4-state Potts model on the oblique lattice, with J₁, J₂, J₃, J₄ and J₅′

The infinite oblique lattice consists of the integer points (x, y), with metric R² = 3x² + 2xy + 4y². Each site has one of 4 colours s, and H = Σ J δ(sᵢ, sⱼ), counting each pair once, with couplings labelled by symmetry class.

class | R² | example | pairs per site
1 | 3 | (0,0) to (1,0) | 1
2 | 4 | (0,0) to (0,1) | 1
3 | 5 | (1,0) to (0,1) | 1
4 | 9 | (0,0) to (1,1) | 1
5′ | 12 | (0,0) to (2,0), a site at its midpoint | 1

Bound the ground-state energy per site, E₀, for (J₁, J₂, J₃, J₄, J₅′) = (−6, −4, 1, 3, 2), (−20, 18, 3, −8, 7), (−6, −4, 2, −5, 2) and (5, −4, −5, 2, −3).

With spatial averages P = ⟨δ(sᵢ, sⱼ)⟩, the energy per site is E = J₁P₁ + J₂P₂ + J₃P₃ + J₄P₄ + J₅′P₅′. An inequality that holds in every state of a small cluster can be averaged over all the cluster's symmetry images. That makes it a linear constraint on these moments in any configuration, periodic or not. Below, a, b, c, … are the values on a cluster's sites, in order, and brackets give the classes of their pairs. Each step adds a constraint that the last optimum violates, and minimizes E again. The steps were picked from a wider search, with the final certificate known.

For (−6, −4, 1, 3, 2), E = −6P₁ − 4P₂ + P₃ + 3P₄ + 2P₅′. Term by term, E ≥ −10 at the moments (P₁, P₂, P₃, P₄, P₅′) = (1, 1, 0, 0, 0).
On the triangle a (0,0), b (1,0), c (1,1) [ab in class 1; bc in 2; ac in 4], weights 1, −1, 1 give ⟨Σ N²⟩ = 3 − 2P₁ − 2P₂ + 2P₄ ≥ 1, or L₁ = 1 − P₁ − P₂ + P₄ ≥ 0. Here N is the total weight of the sites of one colour, and 4 integers with a given sum have the least Σ N² when as equal as possible. It was −1 at the last optimum; now linear programming gives E ≥ −7 at (1, 1, 0, 1, 0).
On the straight row a (0,0), b (1,0), c (2,0) [ab, bc in 1; ac in 5′], weights 1, −1, 1 give ⟨Σ N²⟩ = 3 − 4P₁ + 2P₅′ ≥ 1, or L₂ = 1 − 2P₁ + P₅′ ≥ 0. It was −1; now E ≥ −11/2 at (1/2, 1, 0, 1/2, 0).
On (0,0), (1,0), (0,1) [ab in 1; ac in 2; bc in 3], weights −1, 1, 1 give ⟨Σ N²⟩ = 3 − 2P₁ − 2P₂ + 2P₃ ≥ 1, or L₃ = 1 − P₁ − P₂ + P₃ ≥ 0. It was −1/2; now E ≥ −5 at (1/2, 1, 1/2, 1/2, 0).
The certificate is E + 5 = 3L₁ + L₂ + L₃ + P₅′, in which no term is negative. From above, a search of periodic cells suggests colour 1 where x ≡ 0, 1 mod 4; otherwise colour 2 (4-site cell). Per cell 2 of 4, 4 of 4, 2 of 4, 2 of 4 and 0 of 4 pairs are alike, which matches the optimum, so E₀ = −5.
Relative to the ordering energy (a uniformly random configuration’s energy minus this one’s), −1 + 5 = 4, the gap went 125%, 50%, 13%, 0, and dropping one constraint reopens it to 50% (L₁), 25% (L₂) or 13% (L₃). For general couplings the multipliers are J₄ on L₁, (−J₁ − J₃ − J₄)/2 on L₂, J₃ on L₃, −J₂ − J₃ − J₄ on (1 − P₂) and (J₁ + J₃ + J₄ + 2J₅′)/2 on P₅′. Varying J₃ alone, the proof holds for 0 ≤ J₃ ≤ 1.

For (−20, 18, 3, −8, 7), E = −20P₁ + 18P₂ + 3P₃ − 8P₄ + 7P₅′. With L₁ to L₃, E ≥ −21 at (1, 0, 0, 1, 1).
On the sites of L₁, weights −1, 1, 1 give ⟨Σ N²⟩ = 3 − 2P₁ + 2P₂ − 2P₄ ≥ 1, or L₄ = 1 − P₁ + P₂ − P₄ ≥ 0. It was −1; now E ≥ −14 at (1/2, 0, 0, 1/2, 0).
The certificate is E + 14 = 6L₂ + 8L₄ + 10P₂ + 3P₃ + P₅′. Take colour 1 where x − 2y ≡ 0, 1 mod 6; colour 2 for 2, 3; otherwise colour 3 (6-site cell). Per cell 3 of 6, 0 of 6, 0 of 6, 3 of 6 and 0 of 6 pairs are alike, which matches the optimum, so E₀ = −14.
Relative to the ordering energy, 14, the gap went 50%, 0, and dropping one constraint reopens it to 43% (L₂) or 50% (L₄). The simpler choice of colour 1 where y ≡ 0 mod 2; otherwise colour 2 (2-site cell) has moments (1, 0, 0, 0, 1), so the certificate's nonzero term is P₅′ = 1, and it lies 1 above the lower bound.

For (−6, −4, 2, −5, 2), E = −6P₁ − 4P₂ + 2P₃ − 5P₄ + 2P₅′. With L₁ to L₄, E ≥ −11 at (1, 1, 1, 1, 1).
The certificate is E + 11 = 2L₂ + 2L₃ + 2(1 − P₂) + 5(1 − P₄). Take colour 1 everywhere. Per cell 1 of 1, 1 of 1, 1 of 1, 1 of 1 and 1 of 1 pairs are alike, which matches the optimum, so E₀ = −11.
Relative to the ordering energy, −11/4 + 11 = 33/4, dropping one constraint reopens the gap to 24% (L₂) or 24% (L₃). For general couplings the multipliers are J₅′ on L₂, J₃ on L₃, −J₁ − J₃ − 2J₅′ on (1 − P₁), −J₂ − J₃ on (1 − P₂) and −J₄ on (1 − P₄). Varying J₂ alone, the proof holds for J₂ ≤ −2.

For (5, −4, −5, 2, −3), E = 5P₁ − 4P₂ − 5P₃ + 2P₄ − 3P₅′. With L₁ to L₄, E ≥ −12 at (0, 1, 1, 0, 1).
On the sites of L₃, weights 1, 1, −1 give ⟨Σ N²⟩ = 3 + 2P₁ − 2P₂ − 2P₃ ≥ 1, or L₅ = 1 + P₁ − P₂ − P₃ ≥ 0. It was −1; now E ≥ −8 at (0, 0, 1, 0, 1).
On (0,0), (2,0), (1,1) [bc in 3; ac in 4; ab in 5′], weights 1, −1, 1 give ⟨Σ N²⟩ = 3 − 2P₃ + 2P₄ − 2P₅′ ≥ 1, or L₆ = 1 − P₃ + P₄ − P₅′ ≥ 0. It was −1; now E ≥ −7 at (0, 1, 0, 0, 1).
The certificate is E + 7 = 4L₅ + L₆ + P₁ + P₄ + 2(1 − P₅′). Take colour 1 where x ≡ 0 mod 2; otherwise colour 2 (2-site cell). Per cell 0 of 2, 2 of 2, 0 of 2, 0 of 2 and 2 of 2 pairs are alike, which matches the optimum, so E₀ = −7.
Relative to the ordering energy, −5/4 + 7 = 23/4, the gap went 87%, 17%, 0, and dropping one constraint reopens it to 52% (L₅) or 17% (L₆). As P₃ = −L₆ + P₄ + (1 − P₅′), and P₃ ≥ 0 always, any configuration within ε of E₀ has 0 ≤ P₃ ≤ ε.

The searches whose results were kept took under 0.01 s, with candidate clusters and inequalities already listed.